Ground state of 9 particles with the inverse-cube repulsion 1/r³ on a cone

9 identical classical particles lie on the cone z = ρ, ρ ≤ 1 (ρ is the distance from the z axis). Each of the 36 pairs adds v = 1/r³, with r the straight-line distance. Enclose the lowest energy E₀ over all configurations.

Bounds, including the cost of any other n, are rounded outwards (lower ones down, upper ones up). Gaps come from the printed bounds, and shares of the gap are rounded so that they add up.

The tangent in r² at r = 1.5 gives v ≥ 0.74074 − 0.19754r² (rounded outwards). All points lie in a ball of squared radius 1, so Σ_pairs r² ≤ 81, and E₀ ≥ 10.6. A regular 9-gon at ρ = 1 has the distances 0.684, 1.286, 1.732, 1.97. Unrounded, they give v = 3.12, 0.471, 0.192, 0.131, so E₀ ≤ 35.3.

The best of 600 numerical descents (point group Cs), with its particles grouped by place on the meridian, and with distances and energies from the unrounded positions:
particles | ρ | z | azimuths φ (°) | nearest r | Σv within
1 | 0 | 0 | – | 0.715 | 0
1 | 0.506 | 0.506 | 229 | 0.715 | 0
7 | 1 | 1 | 0 49 99 148 199 259 310 | 0.79 to 0.84 | 13.75
Pairs between rows add 2.73 (1 with 2), 2.47 (1 with 3), 6.23 (2 with 3). The total, verified and rounded up, gives E₀ ≤ 25.18.

Let K(x, x′) = Σ_m K_m(s, s′) cos m(φ − φ′), s being the place on the meridian. If each K_m is a positive semidefinite form in a few functions of s, then Σ_ij K, with i = j included, is a sum of squares. Subtracting it and sharing the one-body terms among the pairs gives E₀ ≥ 36 min [v − 2K(x, x′) + W(x) + W(x′)] with W = −K(x, x)/8. With functions adapted to the trial configuration above, a semidefinite program picks K at sampled positions, and the minimum is then bounded rigorously on small cells that cover all positions. Its dual, the relaxed optimum, is a pair distribution that no configuration need have. The table gives its (uncertified) particle count and mean z in zones cut midway between the rows above, omitting zones with under 0.01 and merging neighbours whose means nearly coincide. Gaps are relative to 9a|v′(a)| = 46.4, with a = 0.835 the median nearest distance.
functions for m = 0, 1, … | relaxed optimum | lower bound | gap | seconds
3 1 1 | 1 at ≈0, 8 at 1 | 15.73 | 20% | 4.4
4 2 1 1 | 1 at ≈0, 0.01 at 0.52, 7.99 at 1 | 19.93 | 11% | 4.4
5 3 3 2 1 1 | 0.99 at ≈0, 0.37 at 0.51, 7.64 at 1 | 24.56 | 1.3% | 5.1
7 5 4 3 3 2 2 1 1 | 0.98 at ≈0, 0.65 at 0.49, 7.37 at 1 | 24.88 | 0.65% | 5.5
9 7 6 6 5 4 4 3 2 2 2 1 1 | 0.98 at ≈0, 0.64 at 0.49, 7.38 at 1 | 24.93 | 0.54% | 5.7

A harmonic costs nothing on a thin ring where its own sum vanishes. On the trial's largest row, the unrounded angles give Σ_ij cos m(φ − φ′) = 0.07, 0.04, 0.04, 0.08, 0.28, 1.67, 41.6, 5.1, 0.61, 0.39, 0.57, 1.35 for m = 1 to 12. Of the best kernel's gap of 0.25 (with shares from unrounded values), 60% is the trial's Σ_ij K, led by m = 0 (26%), m = 6 (12%), m = 1 (9%) and m = 5 (6%). Passing from sampled positions to whole cells loses 5%, and the rest is pairs above the minimum.

The number n of particles with z < 0.75 is 2 in the trial and 1.62 in the best kernel's relaxed optimum. Once n is fixed, pairs with two, one or no particles there can have separate minima. For n = 2 a new kernel gives 1 × 0.48196 + 14 × 0.80315 + 21 × 0.63462 ≥ 25.05. One more kernel is made for n = 0 to 1 together and one for n = 3 to 9 together (20 s in all), and each n takes the best bound from any kernel, the earlier ones included:
n | E, at least
0 | 33.09
1 | 25.26
2 | 25.05
3 | 26.46
4 | 28.01
5 to 9 | 29.36
Every ground state thus has n = 2, and any other n costs at least 0.08 more. In all, 25.05 ≤ E₀ ≤ 25.18, a gap of 0.28% against the tangent's 31%.